Inner projections for two electrons on a sphere around a magnetic monopole

Two electrons on a sphere that is pierced evenly by two flux quanta have H = ½(π₁² + π₂²) + V, with V = 5/r along the chord r, for unit radius. For a radius of 5 bohr the energy is E/25 hartree. The π are kinetic momenta, every Landau level is kept, and there is no Zeeman term. E is the lowest level with total angular momentum 0, whose states are spatially symmetric.

Bounds are rounded outwards (lower ones down, upper ones up). Gaps come from the printed numbers.

Write the state as f(r) times the free state in the lowest Landau level. On f, H = 1 + K + V, and means ⟨…⟩ have the weight r⁵ on [0, 2]. Here Krᵏ = ¼k(k + 6) rᵏ − k(k + 4) rᵏ⁻², so Kr = −5/r + (7/4)r and Kr² = −12 + 4r². Its levels are 0, 4, 10, … ⟨Krᵏ⟩ = 0 and ⟨r⟩ = 12/7 give ⟨r⁻¹⟩ = 3/5, ⟨r²⟩ = 3, ⟨r³⟩ = 16/3, ⟨r⁴⟩ = 48/5 and ⟨r⁵⟩ = 192/11.

Schwarz's inequality gives V ≥ |g⟩⟨g|/⟨g²/V⟩ for any g. Choosing g = (K − ε)f makes this weaker repulsion solvable: it lifts as many of K's levels above ε as the quadratic form G = ⟨fg⟩ + ⟨g²/V⟩ has negative directions. Try f = 1 + r, with Kf = −5/r + (7/4)r and 1/V = r/5:
⟨f²⟩ = ⟨1 + 2r + r²⟩ = 1 + 24/7 + 3 = 52/7
⟨f Kf⟩ = ⟨−5/r − 5 + (7/4)r + (7/4)r²⟩ = −3 − 5 + 3 + 21/4 = 1/4
⟨rf²⟩ = ⟨r + 2r² + r³⟩ = 12/7 + 6 + 16/3 = 274/21
⟨rf Kf⟩ = ⟨−5 − 5r + (7/4)r² + (7/4)r³⟩ = −5 − 60/7 + 21/4 + 28/3 = 85/84
⟨r(Kf)²⟩ = ⟨25/r − (35/2)r + (49/16)r³⟩ = 15 − 30 + 49/3 = 4/3.
So G ≈ 0.51667 − 7.8333ε + 2.6095ε², negative from 0.067 to 2.934. Hence E − 1 ≥ 2.934. This f has the exact cusp, so (K + V)f = 5 + (7/4)r, with mean 2.93750 and variance 0.0117. Temple's bound with the free level 4 is 2.926.

At ε = 2.935, one level must be lifted:
f = 1 + 1.1r + 0.13r²
g = −5.5/r − 4.495 − 1.3035r + 0.13845r²
⟨fg⟩ ≈ ⟨−5.5/r − 10.545 − 6.963r − 1.87975r² − 0.01716r³ + 0.0179985r⁴⟩ ≈ −31.33956
⟨g²/V⟩ ≈ ⟨6.05/r + 9.889 + 6.90871r + 2.0391r² + 0.0908894r³ − 0.0721878r⁴ + 0.00383368r⁵⟩ ≈ 31.33846.
G ≈ −0.00110 < 0, so E − 1 ≥ 2.935. Bazley's projection on 1, 2, 4, 8 and 16 of K's eigenfunctions gives 2.916, 2.9334, 2.93498, 2.9350953 and 2.93510147.

Building f from the first n of 1, r, r², …, with Rayleigh–Ritz in the same, encloses E − 1. Gaps are relative to V's shift of this level, about 2.94.
n | lower | upper | gap | time
2 | 2.93487 | 2.93526 | 0.013% | 10 ms
3 | 2.93510138 | 2.93510185 | 1.6×10⁻⁵% | 10 ms
4 | 2.9351017351 | 2.9351017382 | 1.1×10⁻⁷% | 10 ms
So 3.9351017351 ≤ E ≤ 3.9351017382.